Boundary terms in a cluster bound for the Hubbard model on the frustrated diamond chain at n = 1

Spin-½ electrons move on an infinite one-dimensional lattice with sites A, B and C in each cell. Each cell's bonds, with the far end's cell offset in brackets, are of two types:
  α (sides): A–B, A–C, B–A(1), C–A(1)
  β (short diagonals): B–C
Coordination numbers are 4 for A, and 3 for B and C.

  H = −Σ_bonds t T_ij + Σ_sites U d_i,

with T_ij = Σ_σ (c†_iσ c_jσ + h.c.), n_i = n_i↑ + n_i↓ and d_i = n_i↑ n_i↓. Here t = 1 and U = 12. There is n = 1 electron per site, and e is the ground-state energy per site.

Take the cluster B0 C0 A1 B1, with sites numbered 1 to 4 in that order. Sites are named by position, so B1 is site B of cell 1. Which equalities between the means of equivalent operators raise its lower bound on e most, starting from equal weights?

Bounds are rounded outwards (lower ones down, upper ones up). Gaps and percentages come from the printed numbers.

Averaging a ground state over the lattice's symmetries keeps its energy and gives equivalent terms equal means. The equivalent sites are B ~ C. So if a cluster operator h has the same total coefficient, for each type of term, as one cell of H − μ Σ n_i, then 3e − 3μ = ⟨h⟩, which is at least the lowest level λ of h over all sectors of particle number and Sᶻ. Each bound has its own best μ, and a cluster's means refer to a mixture of the lowest states of h with the right density. The cluster has the bonds α 13 23 34, β 12. Equal weights give
  h = −(4/3)(T_13 + T_23 + T_34) − T_12 + 12 d_3 + 8(d_1 + d_2 + d_4) − μ[n_3 + (2/3)(n_1 + n_2 + n_4)],
and e ≥ −0.4982 at μ ≈ 3.44. The largest sector has 36 states. Some of the means that should agree are (uncertified)
  T_13 0.258, T_23 0.258, T_34 0.965;
  n_1 0.991, n_2 0.991, n_4 1.019.

Upper bounds come from trial states. Uncorrelated sites, filled at random so as to minimize just the on-site terms, have energy 0. A Hartree–Fock state (local spins up to 0.49, a net spin of 0.17 per site) gives e ≤ −0.2189. A matrix-product state of bond dimension 16 gives e ≤ −0.2673. A gap is the distance from a lower bound to −0.2673, relative to the energy 0.2673 gained over the uncorrelated sites.

If operators F and G are equivalent in the lattice, a multiple of F − G may be added to h, and the best one forces ⟨F⟩ = ⟨G⟩. We write S_i for the spin at i, X_ij = Σ_σ (c†_iσ c_jσ + h.c.) n_i,−σ, Y_ij = Σ_σ (c†_iσ c_jσ + h.c.)(n_i,−σ − n_j,−σ)² and S_ij = ½ c†_i σ c_j + h.c. (σ being the Pauli matrices). For the five types of operator whose means disagree most, among simple ones on up to three orbitals, imposing just the most violated relation gives
  Y_34 − Y_13, with mean 0.720: e ≥ −0.4672;
  T_34 − T_13, with mean 0.707: e ≥ −0.4677;
  n_1 T_34 − n_4 T_13, with mean 0.677: e ≥ −0.4698;
  n_2 T_34 − n_4 T_23, with mean 0.677: e ≥ −0.4698;
  S_1·S_3 − S_3·S_4, with mean 0.674: e ≥ −0.4621.
Each step below makes such trials and keeps the best, reoptimizing all coefficients. An arrow is a translation, and ~ another symmetry.
step | F | G | their sites | ⟨F⟩, ⟨G⟩ before | both after | lower bound | its rise as a share of the starting gap
1 | S_1·S_3 | S_3·S_4 | B0 A1 ~ A1 B1 | −0.003, −0.677 | −0.415 | −0.4621 | 16%
2 | n_4 S_2·S_3 | n_2 S_3·S_4 | B1 C0 A1 ~ C0 A1 B1 | 0.004, −0.419 | −0.332 | −0.4554 | 2.9%
3 | X_13 | X_43 | B0 A1 ~ B1 A1 | 0.312, 0.292 | 0.302 | −0.4552 | 0.1%
4 | Y_34 | Y_13 | A1 B1 ~ B0 A1 | 0.575, 0.548 | 0.562 | −0.4550 | 0.1%
5 | S_4·S_13 | S_1·S_34 | B1 B0 A1 ~ B0 A1 B1 | 0.021, 0.004 | 0.011 | −0.4532 | 0.8%
6 | S_2·S_13 | S_1·S_23 | C0 B0 A1 ~ B0 C0 A1 | −0.007, −0.022 | −0.013 | −0.4527 | 0.2%
7 | n_4 T_13 | n_1 T_34 | B1 B0 A1 ~ B0 A1 B1 | 0.613, 0.606 | 0.610 | −0.4526 | 0.04%
8 | T_34 | T_23 | A1 B1 ~ C0 A1 | 0.611, 0.602 | 0.608 | −0.4526 | 0%

Steps 1, 2, 3, 4, 5, 6 and 7 bring in operators that h did not contain. Rounded to three decimals, the final certificate, at μ = 7.561, adds to h
  0.072(S_1·S_3 − S_3·S_4) + 0.077(n_4 S_2·S_3 − n_2 S_3·S_4) + 0.543(X_13 − X_43) + 0.378(Y_34 − Y_13) + 0.937(S_4·S_13 − S_1·S_34) + 0.207(S_2·S_13 − S_1·S_23) + 0.111(n_4 T_13 − n_1 T_34) + 0.015(T_34 − T_23).
With 0, 1, 2, … electrons the lowest levels are about 0.00, −9.14, −15.97, −20.89, −24.041, −22.76, −20.03, −15.66, −9.37. The proved minimum gives e ≥ [−24.0408 + 7.561 × 3]/3 = −0.4526.

Optimizing the weights of H's terms imposes 6 relations and gives −0.4505. Whole families, with P_ij = c†_i↑ c†_i↓ c_j↓ c_j↑ + h.c. and R_kij = c†_k↑ c†_k↓ (c_i↓ c_j↑ + c_j↓ c_i↑) + h.c., add to that:
family | more relations | lower bound | share of that gap closed
+ X_ij | 7 | −0.4490 | 0.8%
+ n_k S_i·S_j | 3 | −0.4497 | 0.4%
+ S_i·S_j | 2 | −0.4498 | 0.4%
+ P_ij | 2 | −0.4501 | 0.2%
+ n_i d_j | 7 | −0.4502 | 0.2%
+ n_i n_j | 2 | −0.4502 | 0.2%
+ d_k S_i·S_j | 3 | −0.4502 | 0.2%
+ Y_ij | 2 | −0.4503 | 0.1%
+ the families on up to two orbitals together | 24 | −0.4480 | 1.4%
+ the families on up to three orbitals together | 42 | −0.4480 | 1.4%
The single families' largest mismatches at the optimized weights are X_13 0.314 against X_43 0.310; n_1 S_3·S_4 −0.330 against n_4 S_1·S_3 −0.361; S_3·S_4 −0.330 against S_1·S_3 −0.361; P_34 0.038 against P_13 0.036; n_1 d_3 0.037 against n_4 d_3 0.036; n_1 n_3 0.964 against n_3 n_4 0.962; d_4 S_1·S_3 −0.00003 against d_1 S_3·S_4 −0.001; Y_13 0.580 against Y_34 0.577.
The families S_k·S_ij, n_k T_ij, d_i d_j, R_kij and d_k T_ij, with 14 relations in all, gain next to nothing alone and have no row. The last row took 0.3 s from a warm start, and the eight chosen relations reach 91% of its gain over their starting point.

The gap 0.1807 of the best bound splits among the terms of H by the difference of their uncertified means:
term | coefficient per site | mean in the bound | in the best trial state | part of the gap
d_i on A | 4 | 0.05583 | 0.02409 | −0.127
d_i on B and C | 8 | 0.02164 | 0.01907 | −0.021
T_ij on α bonds | −4/3 | 0.63329 | 0.30590 | 0.437
T_ij on β bonds | −1/3 | 0.00005 | 0.32529 | −0.108

Result: −0.4480 ≤ e ≤ −0.2673, a gap of 68%. The lower bound comes from adding the families on up to two orbitals together, by a separate certificate that is not shown. The best mean-field energy found, −0.2189, is too high by 0.0484 to 0.2291.